Ising sawtooth chain, with J₁, J₂, J₃ and h

Each cell of an infinite sawtooth chain has spins a and b, each ±1. A prime marks a spin of the previous cell, and a double prime one of the cell before that. The energy is the sum over cells of w = J₁aa′ + J₂(ab + ab′) + J₃(ba′ + ab″) − h(a + b). Bound the least energy per cell, E₀, over all sequences, for (J₁, J₂, J₃, h) = (2, 2, 1, 7), (3, 1, −1, 2) and (7, 6, 7, 12).

Write a cell (a, b) as U = ++, X = +−, Y = −+ or D = −−. A sequence is a walk v → v′ on 16 states, the last two cells, and w(x) is the cost of appending x. For any function u, u(v′) − u(v) telescopes, so E₀ ≥ min [w + u(v′) − u(v)] over all steps. Any cycle's mean cost is an upper bound, and the best u reaches the minimum mean cycle.

For (2, 2, 1, 7), no step is cheaper than appending U to XD, so E₀ ≥ −2 − 2 − 14 = −18. Let fₖ(v) = min [w + fₖ₋₁(v′)], with f₀ = 0, be the least cost of k steps from v.

v | w(U) | w(X) | w(Y) | w(D) | f₁ | f₂ | f₃ | f₄
UU | −6 | 2 | −6 | 10 | −6 | −18 | −24 | −36
UX | −10 | −2 | −2 | 14 | −10 | −18 | −26 | −36
UY | −12 | 0 | −4 | 16 | −12 | −18 | −30 | −36
UD | −16 | −4 | 0 | 20 | −16 | −24 | −32 | −42
XU | −8 | 0 | −4 | 12 | −8 | −16 | −26 | −34
XX | −12 | −4 | 0 | 16 | −12 | −20 | −28 | −38
XY | −14 | −2 | −2 | 18 | −14 | −20 | −32 | −38
XD | −18 | −6 | 2 | 22 | −18 | −26 | −34 | −44
YU | −6 | 2 | −6 | 10 | −6 | −18 | −24 | −36
YX | −10 | −2 | −2 | 14 | −10 | −18 | −26 | −36
YY | −12 | 0 | −4 | 16 | −12 | −18 | −30 | −36
YD | −16 | −4 | 0 | 20 | −16 | −24 | −32 | −42
DU | −8 | 0 | −4 | 12 | −8 | −16 | −26 | −34
DX | −12 | −4 | 0 | 16 | −12 | −20 | −28 | −38
DY | −14 | −2 | −2 | 18 | −14 | −20 | −32 | −38
DD | −18 | −6 | 2 | 22 | −18 | −26 | −34 | −44

Cutting the walk into free pieces of k steps gives E₀ ≥ min fₖ/k = −18, −13, −34/3, −11. Karp's algorithm finds the cycle (UY), which gives E₀ ≤ −9, leaving gaps of 29%, 13%, 7.5%, 6.5%. Gaps are relative to the full range of the energy per cell, from the minimum to the maximum mean cycle, 31. Take u = min [fₖ + 9k] over k = 0 to 4. Then no excess Δ = w + u(v′) − u(v) + 9 is negative:

v | u | Δ(U) | Δ(X) | Δ(Y) | Δ(D)
UU | 0 | 3 | 10 | 0 | 12
UX | −1 | 0 | 5 | 3 | 15
UY | −3 | 0 | 11 | 5 | 21
UD | −7 | 0 | 9 | 11 | 27
XU | 0 | 1 | 8 | 2 | 14
XX | −3 | 0 | 5 | 7 | 19
XY | −5 | 0 | 11 | 9 | 25
XD | −9 | 0 | 9 | 15 | 31
YU | 0 | 3 | 10 | 0 | 12
YX | −1 | 0 | 5 | 3 | 15
YY | −3 | 0 | 11 | 5 | 21
YD | −7 | 0 | 9 | 11 | 27
DU | 0 | 1 | 8 | 2 | 14
DX | −3 | 0 | 5 | 7 | 19
DY | −5 | 0 | 11 | 9 | 25
DD | −9 | 0 | 9 | 15 | 31

Δ vanishes along UY → YU → UY, which repeats (UY), so E₀ = −J₁ − h = −9. No other cycle ties. A cheapest fault, …(UY) UUY (UY)…, pays 3 on YU → UU. Now vary J₃ alone. As E₀ is concave, certificates at the crossings and limits (not shown) prove the whole table.

a ground state | E₀ | range
(U) | 2J₃ − 8 | J₃ ≤ −1/2
(UY) | −9 | −1/2 ≤ J₃ ≤ 7/2
(X) | −2 − 2J₃ | J₃ ≥ 7/2

For (3, 1, −1, 2), no step is cheaper than appending U to UD, so E₀ ≥ −3 − 4 = −7.

v | w(U) | w(X) | w(Y) | w(D) | f₁ | f₂ | f₃ | f₄
UU | −1 | 3 | −5 | 3 | −5 | −10 | −15 | −20
UX | −3 | 1 | −3 | 5 | −3 | −10 | −15 | −20
UY | −5 | −5 | 3 | 7 | −5 | −10 | −15 | −20
UD | −7 | −7 | 5 | 9 | −7 | −14 | −19 | −24
XU | 1 | 5 | −7 | 1 | −7 | −12 | −17 | −22
XX | −1 | 3 | −5 | 3 | −5 | −8 | −13 | −18
XY | −3 | −3 | 1 | 5 | −3 | −8 | −13 | −18
XD | −5 | −5 | 3 | 7 | −5 | −12 | −17 | −22
YU | −1 | 3 | −5 | 3 | −5 | −10 | −15 | −20
YX | −3 | 1 | −3 | 5 | −3 | −10 | −15 | −20
YY | −5 | −5 | 3 | 7 | −5 | −10 | −15 | −20
YD | −7 | −7 | 5 | 9 | −7 | −14 | −19 | −24
DU | 1 | 5 | −7 | 1 | −7 | −12 | −17 | −22
DX | −1 | 3 | −5 | 3 | −5 | −8 | −13 | −18
DY | −3 | −3 | 1 | 5 | −3 | −8 | −13 | −18
DD | −5 | −5 | 3 | 7 | −5 | −12 | −17 | −22

So E₀ ≥ min fₖ/k = −7, −7, −19/3, −6. Karp's algorithm finds the cycle (UY), which gives E₀ ≤ −5, leaving gaps of 17%, 17%, 11%, 8.3%. Gaps are relative to the full range, 12. Take u = min [fₖ + 5k] over k = 0 to 4. Then no excess Δ = w + u(v′) − u(v) + 5 is negative:

v | u | Δ(U) | Δ(X) | Δ(Y) | Δ(D)
UU | 0 | 4 | 8 | 0 | 4
UX | 0 | 0 | 6 | 2 | 8
UY | 0 | 0 | 0 | 8 | 8
UD | −4 | 0 | 2 | 14 | 16
XU | −2 | 8 | 12 | 0 | 4
XX | 0 | 2 | 8 | 0 | 6
XY | 0 | 2 | 2 | 6 | 6
XD | −2 | 0 | 2 | 10 | 12
YU | 0 | 4 | 8 | 0 | 4
YX | 0 | 0 | 6 | 2 | 8
YY | 0 | 0 | 0 | 8 | 8
YD | −4 | 0 | 2 | 14 | 16
DU | −2 | 8 | 12 | 0 | 4
DX | 0 | 2 | 8 | 0 | 6
DY | 0 | 2 | 2 | 6 | 6
DD | −2 | 0 | 2 | 10 | 12

Δ vanishes along UY → YU → UY, which repeats (UY), so E₀ = −J₁ − h = −5. Other cycles, such as (UYX), have no excess either. In all, 5 steps on 4 states lie on such cycles. The largest eigenvalue of their adjacency matrix is the root 1.3247 of x³ − x − 1, whose logarithm, 0.281, is the residual entropy per cell. Now vary h ≥ 0 alone.

a ground state | E₀ | range
(UYX) | (−11 − 2h)/3 | 0 ≤ h ≤ 2
(UY) | −3 − h | 2 ≤ h ≤ 6
(U) | 3 − 2h | h ≥ 6

For (7, 6, 7, 12), no step is cheaper than appending U to XD, so E₀ ≥ −7 − 14 − 24 = −45.

v | w(U) | w(X) | w(Y) | w(D) | f₁ | f₂ | f₃ | f₄
UU | 9 | 7 | −19 | 3 | −19 | −38 | −57 | −76
UX | −3 | −5 | −7 | 15 | −7 | −40 | −59 | −78
UY | −19 | 7 | −19 | 31 | −19 | −38 | −57 | −76
UD | −31 | −5 | −7 | 43 | −31 | −40 | −59 | −78
XU | −5 | −7 | −5 | 17 | −7 | −24 | −47 | −66
XX | −17 | −19 | 7 | 29 | −19 | −38 | −57 | −76
XY | −33 | −7 | −5 | 45 | −33 | −52 | −71 | −90
XD | −45 | −19 | 7 | 57 | −45 | −52 | −69 | −92
YU | 9 | 7 | −19 | 3 | −19 | −38 | −57 | −76
YX | −3 | −5 | −7 | 15 | −7 | −40 | −59 | −78
YY | −19 | 7 | −19 | 31 | −19 | −38 | −57 | −76
YD | −31 | −5 | −7 | 43 | −31 | −40 | −59 | −78
DU | −5 | −7 | −5 | 17 | −7 | −24 | −47 | −66
DX | −17 | −19 | 7 | 29 | −19 | −38 | −57 | −76
DY | −33 | −7 | −5 | 45 | −33 | −52 | −71 | −90
DD | −45 | −19 | 7 | 57 | −45 | −52 | −69 | −92

So E₀ ≥ min fₖ/k = −45, −26, −71/3, −23. Karp's algorithm finds the cycle (X), which gives E₀ ≤ −19, leaving gaps of 34%, 9.2%, 6.1%, 5.3%. Gaps are relative to the full range, 76. Take u = min [fₖ + 19k] over k = 0 to 4. Then no excess Δ = w + u(v′) − u(v) + 19 is negative:

v | u | Δ(U) | Δ(X) | Δ(Y) | Δ(D)
UU | 0 | 28 | 24 | 0 | 10
UX | −2 | 18 | 16 | 0 | 10
UY | 0 | 0 | 24 | 0 | 38
UD | −12 | 0 | 26 | 10 | 48
XU | 0 | 14 | 10 | 14 | 24
XX | 0 | 2 | 0 | 12 | 22
XY | −14 | 0 | 24 | 28 | 66
XD | −26 | 0 | 26 | 38 | 76
YU | 0 | 28 | 24 | 0 | 10
YX | −2 | 18 | 16 | 0 | 10
YY | 0 | 0 | 24 | 0 | 38
YD | −12 | 0 | 26 | 10 | 48
DU | 0 | 14 | 10 | 14 | 24
DX | 0 | 2 | 0 | 12 | 22
DY | −14 | 0 | 24 | 28 | 66
DD | −26 | 0 | 26 | 38 | 76

Δ vanishes along XX → XX, which repeats (X), so E₀ = J₁ − 2J₂ − 2J₃ = −19. Other cycles, such as (Y), (UY) and (UYY), have no excess either. In all, 6 steps on 4 states lie on such cycles. The largest eigenvalue of their adjacency matrix is the root 1.6180 of x² − x − 1, whose logarithm, 0.481, is the residual entropy per cell. Now vary J₂ alone.

a ground state | E₀ | range
(U) | 2J₂ − 3 | J₂ ≤ −10
(UXD) | (2J₂ − 49)/3 | −10 ≤ J₂ ≤ −4
(UY) | −19 | −4 ≤ J₂ ≤ 6
(X) | −7 − 2J₂ | J₂ ≥ 6